Sharing out the kinetic energy in H₅⁴⁺ as a piece of the body-centred cubic lattice

Nuclei 1–5, each of charge 1, are fixed at (0,1,1), (1,0,2), (2,1,1), (3,0,0) and (3,2,2), in units of 2.5/√3. An electron in ℝ³, at distances r₁, …, r₅ from them, has H = −½Δ − 1/r₁ − … − 1/r₅ in atomic units. How well do fragments of fewer than 5 nuclei bound its ground energy E from below?

Bounds are rounded outwards (lower ones down, upper ones up). Gaps, and the percentages of them closed, come from the printed bounds.

The point group Cs makes the sites within {4,5} equivalent. The distances are
site | to 1 | to 2 | to 3 | to 4 | to 5
1 | 0 | 2.5 | 2.89 | 4.79 | 4.79
2 | 2.5 | 0 | 2.5 | 4.08 | 4.08
3 | 2.89 | 2.5 | 0 | 2.5 | 2.5
4 | 4.79 | 4.08 | 2.5 | 0 | 4.08

If H is an average of Hamiltonians with charges on fewer sites, E is at least the average of their ground energies, since H's ground state is a trial state for each of these fragments. If each fragment's weight is shared among its images under Cs, it's enough to match the total charges 1 on {1}, 1 on {2}, 1 on {3} and 2 on {4,5}. Single atoms do best with charge 5 each and the weights 1/5, 1/5, 1/5 and 2/5, which gives E ≥ −12.5. For more sites, a search with linear programs picks weights, and charges in steps of 0.5. Beyond pairs it skips some sets of sites, favouring the most spread out. Pairs are certified in spheroidal coordinates, larger fragments by Birman–Schwinger.

With nearest-neighbour pairs:
−½Δ − 3/r₁ − 3/r₂ (sites 2.5 apart) ≥ −5.735, weight 1/3
−½Δ − 1.5/r₃ − 3/r₄ (sites 2.5 apart) ≥ −5.102, weight 2/3
The charges add up: (1/3)(3) = 1 on {1}; (1/3)(3) = 1 on {2}; (2/3)(1.5) = 1 on {3}; (2/3)(3) = 2 on {4,5}. So E ≥ −(1/3)(5.735) − (2/3)(5.102) ≥ −5.313.

With all pairs:
−½Δ − 2.5/r₁ − 2.5/r₃ (sites 2.89 apart) ≥ −4.021, weight 2/5
−½Δ − 2.5/r₂ − 2.5/r₄ (sites 4.08 apart) ≥ −3.741, weight 2/5
−½Δ − 2.5/r₄ − 2.5/r₅ (sites 4.08 apart) ≥ −3.741, weight 1/5
The charges add up: (2/5)(2.5) = 1 on {1}; (2/5)(2.5) = 1 on {2}; (2/5)(2.5) = 1 on {3}; (2/5)(2.5) + (1/5)(5) = 2 on {4,5}. So E ≥ −(2/5)(4.021) − (2/5)(3.741) − (1/5)(3.741) ≥ −3.853.

With triples:
−½Δ − 1.5/r₁ − 1.5/r₂ − 1.5/r₄ (sites 2.5, 4.79, 4.08 apart) ≥ −2.204, weight 2/9
−½Δ − 1.5/r₁ − 1.5/r₃ − 1.5/r₄ (sites 2.89, 4.79, 2.5 apart) ≥ −2.309, weight 2/9
−½Δ − 2/r₁ − 2/r₃ − 2/r₄ ≥ −3.546, weight 1/6
−½Δ − 2/r₂ − 2/r₃ − 2/r₄ (sites 2.5, 4.08, 2.5 apart) ≥ −3.658, weight 1/6
−½Δ − 1.5/r₂ − 1.5/r₄ − 1.5/r₅ (sites 4.08, 4.08, 4.08 apart) ≥ −1.924, weight 2/9
The charges add up: (2/9)(1.5) + (2/9)(1.5) + (1/6)(2) = 1 on {1}; (2/9)(1.5) + (1/6)(2) + (2/9)(1.5) = 1 on {2}; (2/9)(1.5) + (1/6)(2) + (1/6)(2) = 1 on {3}; (2/9)(1.5) + (2/9)(1.5) + (1/6)(2) + (1/6)(2) + (2/9)(3) = 2 on {4,5}. So E ≥ −(2/9)(2.204) − (2/9)(2.309) − (1/6)(3.546) − (1/6)(3.658) − (2/9)(1.924) ≥ −2.632.

With quadruples:
−½Δ − 1/r₁ − 1/r₂ − 1/r₃ − 1/r₄ (sites 2.5, 2.89, 4.79, 2.5, 4.08, 2.5 apart) ≥ −1.758, weight 3/10
−½Δ − 1.5/r₁ − 1.5/r₂ − 1.5/r₃ − 1.5/r₄ ≥ −2.981, weight 1/5
−½Δ − 1/r₁ − 1/r₂ − 1/r₄ − 1/r₅ (sites 2.5, 4.79, 4.79, 4.08, 4.08, 4.08 apart) ≥ −1.481, weight 1/10
−½Δ − 1.5/r₁ − 1/r₃ − 1.5/r₄ − 1.5/r₅ (sites 2.89, 4.79, 4.79, 2.5, 2.5, 4.08 apart) ≥ −2.365, weight 1/5
−½Δ − 1.5/r₂ − 1/r₃ − 1.5/r₄ − 1.5/r₅ (sites 2.5, 4.08, 4.08, 2.5, 2.5, 4.08 apart) ≥ −2.463, weight 1/5
The charges add up: (3/10)(1) + (1/5)(1.5) + (1/10)(1) + (1/5)(1.5) = 1 on {1}; (3/10)(1) + (1/5)(1.5) + (1/10)(1) + (1/5)(1.5) = 1 on {2}; (3/10)(1) + (1/5)(1.5) + (1/5)(1) + (1/5)(1) = 1 on {3}; (3/10)(1) + (1/5)(1.5) + (1/10)(2) + (1/5)(3) + (1/5)(3) = 2 on {4,5}. So E ≥ −(3/10)(1.758) − (1/5)(2.981) − (1/10)(1.481) − (1/5)(2.365) − (1/5)(2.463) ≥ −2.238.

All 5 nuclei together, with 10 Sturmian shells each, give −2.0914 ≤ E ≤ −2.0815 in 1.4 s. Gaps are measured from −2.0815.
fragments | site sets tried | lower | gap/(−E) | previous gap closed | added time
atoms | 4 | −12.5 | 501% | – | –
nearest-neighbour pairs | 3 | −5.313 | 155% | 69% | 0.2 s
all pairs | 7 | −3.853 | 85% | 45% | 0.2 s
triples | 6 | −2.632 | 26% | 69% | 16 s
quadruples | 4 | −2.238 | 7.5% | 72% | 15 s

By weight, the chosen pairs are 3.60 apart, against 3.47 over all 10 pairs. Searching again without one pair and its equivalents takes −3.853 to −3.883 for {1,3}, −3.883 for {2,4} and −3.868 for {4,5}. The pair bound lets each fragment choose its own state, with these uncertified moments:
state | ⟨−½Δ⟩ | ⟨1/r⟩ at 1 | ⟨1/r⟩ at 2 | ⟨1/r⟩ at 3 | ⟨1/r⟩ at 4,5
{1,3}, charges 2.5, 2.5 | 2.99 | 1.40 | – | 1.40 | –
{2,4}, charges 2.5, 2.5 | 3.11 | – | 1.37 | – | 1.37
{4,5}, charges 2.5, 2.5 | 3.11 | – | – | – | 1.37
all 5 | 0.54 | 0.408 | 0.532 | 0.928 | 0.379
On average they pay 3.06 of kinetic energy for 6.91 of attraction, where the real state pays 0.54 for 2.6.

The nuclei repel by at least 3.099, so the −2.632 from triples, unlike the atoms' bound, puts this geometry above −0.5, the energy of hydrogen and 4 distant bare nuclei.